Which of P, Q, G, T1 and T2 are needed: 6 electrons in 5 orbitals of the singlet [N]ON with its N1–O–N3–H4 dihedral at 120°

The singlet H₂N₂O (SMILES [N]ON, with its heavy atoms numbered from the left), turned about its O–N3 bond so that the dihedral N1–O–N3–H4 is 120° (from 150°). Bond lengths in Å: O–N3 1.63; N3–H4 1.01. We keep 6 electrons in 5 localized RHF/def2-SVP orbitals, and freeze the other 18. Filled in the mean field: 1 = σ(N3–H4), 2 = σ(O–N3), 3 = sp(N3). Empty: 4 = σ*(O–N3), 5 = σ*(N3–H4).

H = Σ h_pq E_pq + ½ Σ (pq|rs)(E_pq E_rs − δ_qr E_ps), where E_pq = a_p†a_q + b_p†b_q, and a and b annihilate up and down electrons. Our bounds are for this finite model, defined by these rounded integrals, with h_pq = h_qp, (pq|rs) = (qp|rs) = (rs|pq) and all others zero. Repulsion integrals under 10 were replaced by their mean field. All energies are in millihartree.
h11 = −3484, h22 = −3134, h33 = −3142, h44 = −2598, h55 = −2341, h12 = −125, h13 = −150, h14 = 65, h15 = −472, h23 = −126, h24 = 396, h25 = 8, h34 = 32, h35 = −16
(11|11) = 785, (11|22) = 413, (11|33) = 536, (11|44) = 450, (11|55) = 680, (22|22) = 680, (22|33) = 448, (22|44) = 605, (22|55) = 382, (33|33) = 731, (33|44) = 491, (33|55) = 501, (44|44) = 598, (44|55) = 417, (55|55) = 657
(12|12) = 19, (13|13) = 39, (14|14) = 28, (15|15) = 163, (23|23) = 22, (24|24) = 189, (25|25) = 13, (34|34) = 34, (35|35) = 30, (45|45) = 21
(11|15) = 61, (11|24) = −123, (11|25) = 22, (11|34) = 18, (11|35) = 28, (22|12) = 32, (22|14) = −32, (22|15) = 83, (22|23) = 22, (22|24) = 72, (22|25) = −11, (22|34) = −34, (22|35) = −13, (22|45) = −11, (33|13) = 42, (33|15) = 134, (33|23) = 19, (33|24) = −135, (33|25) = −13, (33|45) = 30, (44|12) = 22, (44|14) = −21, (44|15) = 108, (44|23) = 13, (44|24) = 15, (44|25) = −12, (44|34) = −22, (55|15) = 16, (55|24) = −111, (55|25) = 19, (55|34) = 11, (55|35) = 23, (55|45) = 11
(12|14) = −22, (12|15) = 15, (12|45) = −14, (13|15) = 14, (13|35) = 24, (14|25) = −12, (14|34) = 11, (14|45) = 20, (15|24) = −50, (15|25) = −12, (15|35) = −10, (23|34) = −25, (24|45) = −15, (25|45) = −13

We want the energy E of the lowest singlet to within 0.4. In which order should the standard conditions be added, and which make others redundant? The variational 2-RDM (two-electron reduced density matrix) lower bound, or bootstrap, is a semidefinite program. Its unknowns are the one- and two-body moments (expectation values), and it minimizes ⟨H⟩ under conditions that the true state meets. The moments that it finds, the minimizer, need not be those of any state. They can be taken real, and averaged over spin rotations. They obey the sum rules ⟨N⟩ = 6, ⟨E_pq N⟩ = 6⟨E_pq⟩ and ⟨S²⟩ = 0, with ⟨b_p†a_q S₊⟩ = 0 since S₊ = Σ a_p†b_p annihilates a singlet. The usual conditions are ⟨O†O⟩ ≥ 0 for every O that removes two electrons (the P condition), adds two (Q) or moves one (G), and each splits into a singlet and a triplet block by the spin of O. We start with P alone. We leave aside doublet T2, which is by far the largest block. At each step we try several further conditions, and keep the cheapest that meets the target, or else the cheapest that gains at least two thirds as much as the best.

For orbital 1, say, α1 = a1†a1, β1 = b1†b1, α1′ = 1 − α1, n1 = E11, m1 = 2 − n1, S1 is its spin, and z1 projects on zero occupation. A configuration lists the number of electrons in each orbital. The upper bound comes from a trial state, here the lowest singlet eigenvector, at −11943.731. Its main configurations, with their weights rounded down, are 22200 96.7%, 20220 2.0%, 02202 0.68%, 11211 0.16%, 22020 0.10%, 21120 0.06%. Numbers are computed in floating point unless they are called proved. Proved bounds are rounded outwards. Unproved energies and gains can be off by 1 in their last digit, as we round them so that they add up. Working uses the printed numbers, an expectation value given without working uses the unrounded moments, and a 0 may be a small number rounded.

Step 1. P alone gives −14223.217, which leaves a gap of 2279.486. We show a few of the moments, rounded, in units of 10⁻³. We mostly pick ones that differ a lot from the trial state's, or that a test below depends on.
moment | meaning | trial state | minimizer
m3 | holes in sp(N3) | 4 | 1764
z1 | σ(N3–H4) empty | 7 | −1637
z2 | σ(O–N3) empty | 21 | −1682
m1m2 | holes in σ(N3–H4) times holes in σ(O–N3) | 3 | 5493
S1·S2 | spin correlation of σ(N3–H4) and σ(O–N3) | −1 | −1793
E31 | an electron from σ(N3–H4) to sp(N3) | 2 | 744
E42 | an electron from σ(O–N3) to σ*(O–N3) | −15 | 678
Against the trial state, the minimizer changes the terms of H that move no electrons by −1411.70. Among the others, it saves most on moving an electron from σ(O–N3) to σ*(O–N3) (−298.62), then an electron from σ(N3–H4) to sp(N3) (−222.11), then two electrons from σ(N3–H4) and σ(O–N3) to σ*(O–N3) and σ*(N3–H4) (−152.73).
With K = n4 + n5 electrons excited, ⟨K(K − 1)⟩/⟨K⟩ would be 1 for double excitations alone. It is 1.02 in the trial state and 1.42 in the minimizer, whose excitations come in larger bunches.

To find the numbered tests, we scan thousands of simple inequalities at the minimizer, and pick a few that it breaks, favouring short ones with a large estimated gain.

(1) This tests a diagonal element of Q on σ(O–N3), with u = a2†b2†.
⟨u†u⟩ = ⟨α2′β2′⟩ = −1682, which is impossible. The trial state gives 21.2.

(2) X = m1 − m2 takes integer values, so X² ≥ X.
⟨X⟩ = ⟨m1 − m2⟩ = −657 − (−771) = 114
⟨X²⟩ = ⟨m1 + m2 + 2 z1 + 2 z2 − 2 m1m2⟩ = −657 + (−771) + 2(−1637) + 2(−1682) − 2(5493) = −19052
⟨½X(X − 1)⟩ = ½(−19052) − ½(114) = −9583, which is impossible. The trial state gives 71.

Erdahl's T1 condition is ⟨O†O + OO†⟩ ≥ 0 for any sum O of products of three annihilators. The three-body terms cancel. T2 is like T1, but for products of a creator followed by two annihilators. Doublet or quartet limits O to that spin.
A condition's cost is its number of Lagrange multipliers: one for an equation or inequality, and r(r + 1)/2 for each spin block with r rows, which makes 1000 for P, Q and G. Its least eigenvalue is that of its matrix at the current minimizer, in the moments' units, with a row for each distinct product of operators. Its gain is the rise in the bound when we add it and solve again.
condition | cost | least eigenvalue | gain
singlet Q | 120 | −1971 | 2122.881
triplet Q | 55 | −500 | 1312.324
singlet G | 325 | −5941 | 2257.571
triplet G | 325 | −2971 | 2175.195
doublet T1 | 820 | −1985 | 2204.202
quartet T1 | 55 | −500 | 1312.324
quartet T2 | 1275 | −2971 | 2262.406
We keep singlet Q, and the gap falls to 156.605.

Step 2.
moment | meaning | trial state | minimizer
m3 | holes in sp(N3) | 4 | 292
n4 | electrons in σ*(O–N3) | 48 | 376
E43 | an electron from sp(N3) to σ*(O–N3) | −18 | −215
E43m2 | an electron from sp(N3) to σ*(O–N3), times holes in σ(O–N3) | 0 | −972
E42E23 | electrons from σ(O–N3) to σ*(O–N3) and from sp(N3) to σ(O–N3) | 0 | −991
⟨K(K − 1)⟩/⟨K⟩ is 1.39, against 1.02 in the trial state.

T2′ extends T2 by letting each of its two squares add its own single annihilators, on any of the same orbitals, to O.
(3) This tests the amplitude for moving an electron from sp(N3) to σ*(O–N3) with the T2′ operators u = a4†a3a5 and v = α2′a5, writing (u,v) for ⟨u†v + vu†⟩.
(u,u) = ⟨α3α4′α5 + α3′α4α5′⟩ = ⟨α5 + α3′α4 − α3′α5 − α4α5⟩ = 52 + 175 − 38 − 52 = 137
(v,v) = ⟨α2′α5 + α2′α5′⟩ = ⟨α2′⟩ = 58
(u,v) = ⟨a4†a3α2′⟩ = −327
For O = u + v, (O,O) = 137 + 58 + 2(−327) = −459, which is impossible. The trial state gives 32.

(4) This tests the amplitude for moving an electron from sp(N3) to σ*(O–N3) with the Q operators u = b2†b3† and v = b2†b4†.
⟨u†u⟩ = ⟨β2′β3′⟩ = 89
⟨v†v⟩ = ⟨β2′β4′⟩ = ⟨β2′ − β2′β4⟩ = 58 − 115 = −57, which is already impossible
⟨u†v⟩ = ⟨−b4†b3β2′⟩ = 327
For O = u − v, ⟨O†O⟩ = 89 + (−57) − 2(327) = −622, which is impossible. The trial state gives 0.2.

condition | cost | least eigenvalue | gain
triplet Q | 55 | −366 | 112.028
singlet G | 325 | −841 | 148.437
triplet G | 325 | −234 | 114.597
doublet T1 | 820 | −457 | 152.090
quartet T1 | 55 | −366 | 112.028
quartet T2 | 1275 | −506 | 153.718
We keep triplet Q, and the gap falls to 44.577.

Step 3.
moment | meaning | trial state | minimizer
m1n4 | holes in σ(N3–H4) times electrons in σ*(O–N3) | 3 | 102
m2n5 | holes in σ(O–N3) times electrons in σ*(N3–H4) | 3 | 104
E51² | a pair from σ(N3–H4) to σ*(N3–H4) | −168 | −342
E41E52 | electrons from σ(N3–H4) to σ*(O–N3) and from σ(O–N3) to σ*(N3–H4) | −2 | −355
E51E42 | electrons from σ(N3–H4) to σ*(N3–H4) and from σ(O–N3) to σ*(O–N3) | 71 | 583
⟨K(K − 1)⟩/⟨K⟩ is 2.91, against 1.02 in the trial state.

(5) This tests the amplitude for moving a pair from σ(O–N3) to σ*(O–N3) with the G operators u = a1†a5, v = b2†b4 and w = a4†a2.
⟨u†u⟩ = ⟨α1′α5⟩ = 26
⟨v†v⟩ = ⟨β2′β4⟩ = 26
⟨w†w⟩ = ⟨α2α4′⟩ = ⟨1 − α2′ − α4 + α2′α4⟩ = 1000 − 26 − 29 + 26 = 971
⟨u†v⟩ = ⟨a5†b2†b4a1⟩ = 0
⟨u†w⟩ = ⟨−a4†a5†a2a1⟩ = 156
⟨v†w⟩ = ⟨a4†b4†b2a2⟩ = −176
For O = 4u − 4v − w, ⟨O†O⟩ = 16(26) + 16(26) + 971 − 32(0) − 8(156) + 8(−176) = −853, which is impossible. The trial state gives 304.

(6) This tests the amplitude for moving two electrons from σ(N3–H4) and σ(O–N3) to σ*(O–N3) and σ*(N3–H4) with the T1 operators u = a2b4a5, v = b2a4a5 and w = a1a2b2.
(u,u) = ⟨α2β4α5 + α2′β4′α5′⟩ = ⟨α2′ − α2′β4 − α2′α5 + β4α5⟩ = 26 − 26 − 26 + 20 = −6, which is already impossible
(v,v) = ⟨β2α4α5 + β2′α4′α5′⟩ = ⟨β2′ − β2′α4 − β2′α5 + α4α5⟩ = 26 − 26 − 26 + 26 = 0
(w,w) = ⟨α1α2β2 + α1′α2′β2′⟩ = ⟨1 − α1′ − α2′ − β2′ + α1′α2′ + α1′β2′ + α2′β2′⟩ = 1000 − 26 − 26 − 26 + 25 + 19 + 32 = 998
(u,v) = ⟨−a2†b4†b2a4⟩ = 0
(u,w) = ⟨a5†b4†b2a1⟩ = 135
(v,w) = ⟨a4†a5†a2a1⟩ = −156
For O = 5u − 5v − w, (O,O) = 25(−6) + 25(0) + 998 − 50(0) − 10(135) + 10(−156) = −2062, which is impossible. The trial state gives 687.

condition | cost | least eigenvalue | gain
singlet G | 325 | −171 | 40.139
triplet G | 325 | −15 | 2.845
doublet T1 | 820 | −71 | 40.244
quartet T1 | 55 | 0 | 0.000
quartet T2 | 1275 | −71 | 41.723
The last addition has cut the gain of triplet G from 114.597 to 2.845. We keep singlet G, and the gap falls to 4.438.

Step 4. The unit is now 10⁻⁴.
moment | meaning | trial state | minimizer
z1 | σ(N3–H4) empty | 72 | 96
m1n4 | holes in σ(N3–H4) times electrons in σ*(O–N3) | 34 | 315
n4n5 | electrons in σ*(O–N3) times electrons in σ*(N3–H4) | 26 | 328
E51² | a pair from σ(N3–H4) to σ*(N3–H4) | −1676 | −1925
E41E52 | electrons from σ(N3–H4) to σ*(O–N3) and from σ(O–N3) to σ*(N3–H4) | −18 | 1130
Against the trial state, the minimizer changes the terms of H that move no electrons by +5.42. Among the others, it saves most on moving a pair from σ(N3–H4) to σ*(N3–H4) (−4.06), then two electrons from σ(N3–H4) and σ(O–N3) to σ*(O–N3) and σ*(N3–H4) (−2.47).
⟨K(K − 1)⟩/⟨K⟩ is 1.88, against 1.02 in the trial state.

(7) This tests the amplitude for moving a pair from σ(N3–H4) to σ*(N3–H4) with the G operators u = b1†a5, v = b5†a1 and w = b4†a2.
⟨u†u⟩ = ⟨β1′α5⟩ = 94
⟨v†v⟩ = ⟨α1β5′⟩ = ⟨1 − α1′ − β5 + α1′β5⟩ = 10000 − 102 − 108 + 94 = 9884
⟨w†w⟩ = ⟨α2β4′⟩ = ⟨1 − α2′ − β4 + α2′β4⟩ = 10000 − 228 − 255 + 221 = 9738
⟨u†v⟩ = ⟨−a5†b5†b1a1⟩ = 962
⟨u†w⟩ = ⟨−a5†b4†b1a2⟩ = −490
⟨v†w⟩ = ⟨−a2†b5†b4a1⟩ = −22
For O = 20u − 2v + w, ⟨O†O⟩ = 400(94) + 4(9884) + 9738 − 80(962) + 40(−490) − 4(−22) = −9598, which is impossible. The trial state gives 7778.

(8) This tests the amplitude for moving two electrons from σ(N3–H4) and σ(O–N3) to σ*(O–N3) and σ*(N3–H4) with the T2 operators u = b1†a1a5 and v = b4†a1a2.
(u,u) = ⟨α1β1′α5 + α1′β1α5′⟩ = ⟨α1′ − α1′β1′ − α1′α5 + β1′α5⟩ = 102 − 96 − 102 + 94 = −2, which is already impossible
(v,v) = ⟨α1α2β4′ + α1′α2′β4⟩ = ⟨1 − α1′ − α2′ − β4 + α1′α2′ + α1′β4 + α2′β4⟩ = 10000 − 102 − 228 − 255 + 61 + 86 + 221 = 9783
(u,v) = ⟨−a5†b4†b1a2⟩ = −490
For O = 20u + v, (O,O) = 400(−2) + 9783 + 40(−490) = −10617, which is impossible. The trial state gives 7403.

condition | cost | least eigenvalue | gain
triplet G | 325 | −132 | 2.385
doublet T1 | 820 | −120 | 3.851
quartet T1 | 55 | 0 | 0.000
quartet T2 | 1275 | −132 | 4.318
We keep quartet T2, and the gap falls to 0.120.

That meets the target. Have later blocks made earlier ones redundant? We try without each, as long as one of P, Q and G stays whole to keep the moments bounded.
without | cost saved | gap
singlet P | 120 | 0.363
triplet P | 55 | 0.120
singlet Q | 120 | 0.625
triplet Q | 55 | 0.120
singlet G | 325 | 2.854
quartet T2 | 1275 | 4.438
We drop singlet P, the most costly that the target can spare.

without | cost saved | gap
triplet P | 55 | 0.363
singlet G | 325 | 4.569
quartet T2 | 1275 | 6.541
We drop triplet P.

without | cost saved | gap
singlet G | 325 | 4.569
quartet T2 | 1275 | 6.541
The target needs each of these.

We are left with singlet Q, triplet Q, singlet G and quartet T2, which cost 1775 and leave 0.363. For comparison, P, Q and G leave 2.053, and all nine blocks leave 0.080. Adding all of T2′ to those, at a cost of 10455, would leave 0.009.

For the conditions that we kept, the Lagrange multipliers write H as a constant plus terms with nonnegative expectation values (a sum-of-squares certificate, too long to print). Rounding them and the trial state, checking in exact arithmetic and rounding the result outwards proves −11944.094 ≤ E ≤ −11943.730.
Evaluating the certificate in the trial state shows where the remaining gap is, rounded so as to add up: 0.043 in singlet Q, 0.036 in triplet Q, 0.078 in singlet G and 0.206 in quartet T2.